Spectral gap of a quantum graph with 14 vertices and 20 wires

The wires are BD, GI, GJ, HN, JL of length 1; DG, EH, FI, FK of length 2; AB, AL, CD, EF, HL, KM of length 3; AC, BE, CM, IK, JM of length 4. The Hamiltonian is −d²/dx², with ψ continuous and outgoing slopes that add up to zero at each vertex, so λ₁ = 0. Bound the gap λ₂. Which wire's length matters most?

Bounds are rounded outwards (lower ones down, upper ones up). Percentages and ratios come from the printed bounds.

Cutting HN disconnects the graph, so rearrangement compares it only with an interval of the same length 51 (Nicaise): λ₂ ≥ π²/2601 ≥ 0.00379.

From above, take ψ linear on each wire, with A = −12, B = −7, C = −11, D = −6, E = 5, F = 11, G = 2, H = 3, I = 8, J = 1, K = 12, L = −2, M = 3, N = 3.

wire | ℓ | ∫ψ′² | ∫ψ | ∫ψ²
AB | 3 | 25/3 | −57/2 | 277
AC | 4 | 1/4 | −46 | 1588/3
AL | 3 | 100/3 | −21 | 172
BD | 1 | 1 | −13/2 | 127/3
BE | 4 | 36 | −4 | 52
CD | 3 | 25/3 | −51/2 | 223
CM | 4 | 49 | −16 | 388/3
DG | 2 | 32 | −4 | 56/3
EF | 3 | 12 | 24 | 201
EH | 2 | 2 | 8 | 98/3
FI | 2 | 9/2 | 19 | 182
FK | 2 | 1/2 | 23 | 794/3
GI | 1 | 36 | 5 | 28
GJ | 1 | 1 | 3/2 | 7/3
HL | 3 | 25/3 | 3/2 | 7
HN | 1 | 0 | 3 | 9
IK | 4 | 4 | 40 | 1216/3
JL | 1 | 9 | −1/2 | 1
JM | 4 | 1 | 8 | 52/3
KM | 3 | 27 | 45/2 | 189
all | 51 | 3283/12 | 7/2 | 2783

With its mean removed, λ₂ ≤ (3283/12)/(2783 − (7/2)²/51) = 55811/567683 ≤ 0.09832.

On all such functions, ∫ψ′² − 0.096∫ψ² has the diagonal (0.5967, 1.327, 0.4813, 1.641, 0.7953, 1.109, 2.372, 1.641, 1.526, 2.058, 0.7953, 1.443, 0.4813, 0.968) and the off-diagonals −1.016 for ℓ = 1, −0.532 for ℓ = 2, −0.3813 for ℓ = 3 and −0.314 for ℓ = 4. Of its pivots 0.597, 1.08, 0.279, −0.474, 1.05, 0.971, 2.74, 1.31, 0.922, 1.55, 0.113, 0.962, 0.188, 0.079, one is negative, so these functions' gap exceeds 0.096. The rest of a general ψ vanishes at the vertices, adds its energy without a cross term, and costs at least π²/16. By Cauchy–Schwarz, 1/λ₂ ≤ 1/0.096 + 16/π², so λ₂ ≥ 0.08307. Dividing the wires into equal elements, the same two arguments give:

length | nodes | lower | upper | width/upper | time
1 | 45 | 0.09009 | 0.09093 | 0.92% | 4 ms
1/2 | 96 | 0.09020 | 0.09042 | 0.24% | 10 ms
1/4 | 198 | 0.090234 | 0.090286 | 0.058% | 40 ms
1/8 | 402 | 0.090241 | 0.090255 | 0.016% | 0.2 s

On a wire of length ℓ, a solution of energy k² is fixed by its end values, which allows an exact count. The number of levels below k² is Σ⌊kℓ/π⌋ plus the number of negative Gaussian pivots of the vertex matrix with diagonal Σ cot kℓ and off-diagonals −1/sin kℓ.

Here every kℓ is below π, so only the pivots count.

k | pivots, A to N | count
0.3004 | 1.97, 3.58, 0.847, −2.11, 3.31, 3.22, 8.86, 4.32, 3.00, 5.07, 0.259, 3.07, 0.129, 0.0035 | 1
0.30041 | 1.97, 3.58, 0.847, −2.11, 3.31, 3.22, 8.86, 4.32, 3.00, 5.07, 0.258, 3.07, 0.127, −0.0029 | 2

The count alone gives 0.0902401 ≤ λ₂ ≤ 0.0902462, and its lower bound is 24 times the first one. The elements' best lower bound is sharper, so in all 0.090241 ≤ λ₂ ≤ 0.0902462.

Shortening a wire cannot lower λ₂. Here each in turn loses a length of 1/2.

wire | trial ψ at its vertices | new λ₂ ≥ | new λ₂ ≤ | change of midpoint
CM | −11, 3 | 0.092750 | 0.092752 | +2.8%
BE | −7, 5 | 0.091690 | 0.091691 | +1.6%
AL | −12, −2 | 0.092882 | 0.092883 | +2.9%
KM | 12, 3 | 0.092827 | 0.092828 | +2.9%
DG | −6, 2 | 0.093323 | 0.093324 | +3.4%
EF | 5, 11 | 0.092069 | 0.092070 | +2.0%
GI | 2, 8 | 0.095573 | 0.095574 | +5.9%
AB | −12, −7 | 0.092112 | 0.092114 | +2.1%
CD | −11, −6 | 0.091766 | 0.091767 | +1.7%
HL | 3, −2 | 0.090593 | 0.090594 | +0.39%
IK | 8, 12 | 0.092266 | 0.092267 | +2.2%
FI | 11, 8 | 0.092042 | 0.092043 | +2.0%
JL | 1, −2 | 0.090963 | 0.090964 | +0.80%
EH | 5, 3 | 0.090527 | 0.090528 | +0.31%
JM | 1, 3 | 0.090324 | 0.090325 | +0.09%
AC | −12, −11 | 0.092797 | 0.092798 | +2.8%
BD | −7, −6 | 0.090891 | 0.090892 | +0.72%
FK | 11, 12 | 0.092230 | 0.092231 | +2.2%
GJ | 2, 1 | 0.090705 | 0.090706 | +0.51%
HN | 3, 3 | 0.090336 | 0.090337 | +0.10%

Among these, the largest rise is 5.9%, for GI.